A one-dimensional complex A₂B₂C with contact forces

The real line holds two bosons A of mass 4 and charge −1, two bosons B of mass 1 and charge 1 and one particle C of mass 2 and charge 1. H = Σpᵢ²/2mᵢ + Σgᵢⱼδ(xᵢ − xⱼ) over ten pairs (ħ = 1), with the charges' products g(AA) = 1, g(AB) = −1, g(AC) = −1, g(BB) = 1 and g(BC) = 1. Is A₂B₂C stable, and where is the bottom E of its spectrum?

Decimal bounds are rounded outwards (lower ones down, upper ones up). Percentages come from the printed bounds.

A pair of reduced mass μ has the cusp exp(−κ|x|), with κ = −μg: κ(AA) = −1 × 2 = −2, κ(AB) = 1 × 4/5 = 4/5, κ(AC) = 1 × 4/3 = 4/3, κ(BB) = −1 × 1/2 = −1/2 and κ(BC) = −1 × 2/3 = −2/3. So AB is bound at −½ × 4/5 × 1 = −2/5 and AC is bound at −½ × 4/3 × 1 = −2/3.

Hall–Post: the internal kinetic energy is the sum of the pairs' relative ones with weights (mᵢ + mⱼ)/12, and each weight divides that pair's energy. Dropping the AA, BB and BC repulsion leaves E ≥ −4 × (2/5)/(5/12) − 2 × (2/3)/(1/2) = −488/75 ≥ −6.5067.

Barta: E is at least the least Hψ/ψ of any positive ψ. The product ψ of the ten cusps cancels every δ, and decays in each gap at the rate a = Σκ of the pairs spanning it. With vᵢ = −∂ᵢ ln ψ/mᵢ, the 16 orderings up to reflection have
ordering | a | v | Hψ/ψ = −Σ½mv²
AABBC | 14/15, 88/15, 31/10, 4/3 | −7/30, −37/30, 83/30, 53/30, 2/3 | −539/60
AABCB | 14/15, 88/15, 31/10, 13/30 | −7/30, −37/30, 83/30, 4/3, 13/30 | −177/20
AACBB | 14/15, 88/15, 28/15, 13/30 | −7/30, −37/30, 2, 43/30, 13/30 | −1489/180
ABABC | 14/15, −7/30, 31/10, 4/3 | −7/30, 7/6, −5/6, 53/30, 2/3 | −251/60
ABACB | 14/15, −7/30, 31/10, 13/30 | −7/30, 7/6, −5/6, 4/3, 13/30 | −81/20
ABBAC | 14/15, −7/30, −2/5, 4/3 | −7/30, 7/6, 1/6, −13/30, 2/3 | −487/300
ABBCA | 14/15, −7/30, −2/5, 14/15 | −7/30, 7/6, 1/6, −2/3, 7/30 | −407/300
ABCAB | 14/15, −7/30, −7/30, 13/30 | −7/30, 7/6, 0, −1/6, 13/30 | −169/180
ABCBA | 14/15, −7/30, −7/30, 14/15 | −7/30, 7/6, 0, −7/6, 7/30 | −1421/900
ACABB | 14/15, −2/5, 28/15, 13/30 | −7/30, 2/3, −17/30, 43/30, 13/30 | −139/60
ACBAB | 14/15, −2/5, −7/30, 13/30 | −7/30, 2/3, −1/6, −1/6, 13/30 | −43/60
BAABC | 13/30, −7/30, 31/10, 4/3 | −13/30, 1/6, −5/6, 53/30, 2/3 | −1063/300
BAACB | 13/30, −7/30, 31/10, 13/30 | −13/30, 1/6, −5/6, 4/3, 13/30 | −341/100
BABAC | 13/30, −7/30, −2/5, 4/3 | −13/30, 1/6, 1/6, −13/30, 2/3 | −59/60
BACAB | 13/30, −7/30, −7/30, 13/30 | −13/30, 1/6, 0, −1/6, 13/30 | −269/900
BBAAC | 13/30, 28/15, −2/5, 4/3 | −13/30, −43/30, 17/30, −13/30, 2/3 | −31/12
The least value, in AABBC, proves E ≥ −539/60 ≥ −8.9834. The rate between AC and AB₂ is −2/5, so ψ is not normalizable and is no trial state.

The v need not be a gradient. Squaring ∂ᵢ + mᵢvᵢ proves E ≥ −max Σ½mv² whenever the separation speeds of two neighbours, before and after their exchange, add up to at least −2g: −2 for AA, 2 for AB, 2 for AC, −2 for BB and −2 for BC. The optimum rounds to this, with v reversed and negated in mirror images.
ordering | v | Σ½mv²
AABBC | 0, −0.55, 1.61, 0.61, 0 | 2.0871
AABCB | 0, −0.56, 1.67, 0.28, 0 | 2.10005
AACBB | 0, −0.65, 1.07, 0.46, 0 | 2.0957
ABABC | −0.65, 0.22, 0.06, 1.51, 0.3 | 2.10645
ABACB | −0.65, 0.22, −0.01, 1.08, 0.29 | 2.07785
ABBAC | −0.68, 0.61, −0.39, 0.16, 0.92 | 2.0845
ABBCA | −0.46, 1.1, 0.1, −0.72, 0.52 | 2.0924
ABCAB | −0.64, 0.74, −0.44, 0.47, 0.87 | 2.10685
ABCBA | −0.42, 1.18, 0, −1.18, 0.42 | 2.098
ACABB | −0.7, 0, 0.28, 1.33, 0.33 | 2.0757
ACBAB | −0.73, 0.33, −0.49, 0.46, 0.9 | 2.12295
BAABC | −0.9, 0.23, −0.48, 1.46, 0.23 | 2.0903
BAACB | −0.9, 0.23, −0.54, 0.99, 0.22 | 2.0983
BABAC | −1.11, −0.4, 0.06, 0.12, 1.06 | 2.09025
BACAB | −1.09, −0.47, 0, 0.47, 1.09 | 2.0717
BBAAC | −0.19, −1.19, 0.35, −0.43, 0.87 | 2.0978
In BAACB, for instance, BA has 1.13 + 0.87 = 2 with ABACB, AA has 2 × (−0.77) = −1.54, AC has 1.53 + 0.47 = 2 with BACAB and CB has −0.77 − 1.23 = −2 with BAABC. Hence E ≥ −2.12295.

For an upper bound, let the rate in a gap depend freely on the two groups that it separates: a = 2 for A–AB₂C, 0.7 for B–A₂BC, 1.5 for C–A₂B₂, 4.8 for A₂–B₂C, 1.3 for AB–ABC, 1.1 for AC–AB₂, 1.9 for B₂–A₂C and 2.9 for BC–A₂B.
ordering | probability | v | Σ½mv² | contacts Σga
AABBC | 0.0051 | −0.5, −0.7, 1.9, 1.4, 0.75 | 4.828 | 2 − 4.8 + 2.9 + 1.5 = 1.6
AABCB | 0.0109 | −0.5, −0.7, 1.9, 1.1, 0.7 | 4.740 | 2 − 4.8 + 2.9 + 0.7 = 0.8
AACBB | 0.0167 | −0.5, −0.7, 1.45, 1.2, 0.7 | 4.548 | 2 − 4.8 + 1.9 + 0.7 = −0.2
ABABC | 0.0188 | −0.5, 0.7, −0.4, 1.4, 0.75 | 2.608 | −2 − 1.3 − 2.9 + 1.5 = −4.7
ABACB | 0.0403 | −0.5, 0.7, −0.4, 1.1, 0.7 | 2.520 | −2 − 1.3 − 2.9 + 0.7 = −5.5
ABBAC | 0.0496 | −0.5, 0.7, 0.2, −0.1, 0.75 | 1.348 | −2 + 1.3 − 1.1 − 1.5 = −3.3
ABBCA | 0.0372 | −0.5, 0.7, 0.2, −0.45, 0.5 | 1.468 | −2 + 1.3 + 1.1 − 2 = −1.6
ABCAB | 0.0900 | −0.5, 0.7, 0, 0.15, 0.7 | 1.035 | −2 + 1.3 − 1.3 − 0.7 = −2.7
ABCBA | 0.0157 | −0.5, 0.7, 0, −0.7, 0.5 | 1.490 | −2 + 1.3 + 1.3 − 2 = −1.4
ACABB | 0.0728 | −0.5, 0.45, −0.2, 1.2, 0.7 | 1.748 | −2 − 1.1 − 1.9 + 0.7 = −4.3
ACBAB | 0.1064 | −0.5, 0.45, −0.2, 0.15, 0.7 | 1.013 | −2 + 1.1 − 1.3 − 0.7 = −2.9
BAABC | 0.0538 | −0.7, −0.15, −0.4, 1.4, 0.75 | 2.153 | −0.7 + 1.3 − 2.9 + 1.5 = −0.8
BAACB | 0.1153 | −0.7, −0.15, −0.4, 1.1, 0.7 | 2.065 | −0.7 + 1.3 − 2.9 + 0.7 = −1.6
BABAC | 0.1418 | −0.7, −0.15, 0.2, −0.1, 0.75 | 0.8925 | −0.7 − 1.3 − 1.1 − 1.5 = −4.6
BACAB | 0.1286 | −0.7, −0.15, 0, 0.15, 0.7 | 0.5800 | −0.7 − 1.3 − 1.3 − 0.7 = −4
BBAAC | 0.0970 | −0.7, −1.2, 0.2, −0.1, 0.75 | 1.628 | 0.7 − 1.9 + 1.1 − 1.5 = −1.6
The unrounded entries give E ≤ −1.4669, and sums of 3, 8 and 24 such functions, with identical particles told apart and then symmetrized, give −1.5264, −1.5622 and −1.5920 (2.6 s).

Against E ≤ −1.5920, relative gaps are 309% for Hall–Post, 464% for Barta and 31% for the unrounded v, whose bound is −2.0934 (30 ms). Dropping the AA repulsion lowers that to −2.452. Dropping the BB repulsion lowers that to −2.388. Dropping the BC repulsion lowers that to −2.917.

The same bound on the fragments gives thresholds of at least −1.8295 for B + A₂BC, at least −1.4596 for C + A₂B₂, at least −1.3447 for B₂ + A₂C, at least −1.2671 for AC + AB₂, at least −1.2316 for AB + ABC, at least −0.9408 for A + AB₂C, at least −0.9236 for BC + A₂B and 0 for A₂ + B₂C. The upper bound is not below the value for B + A₂BC, so stability is left open.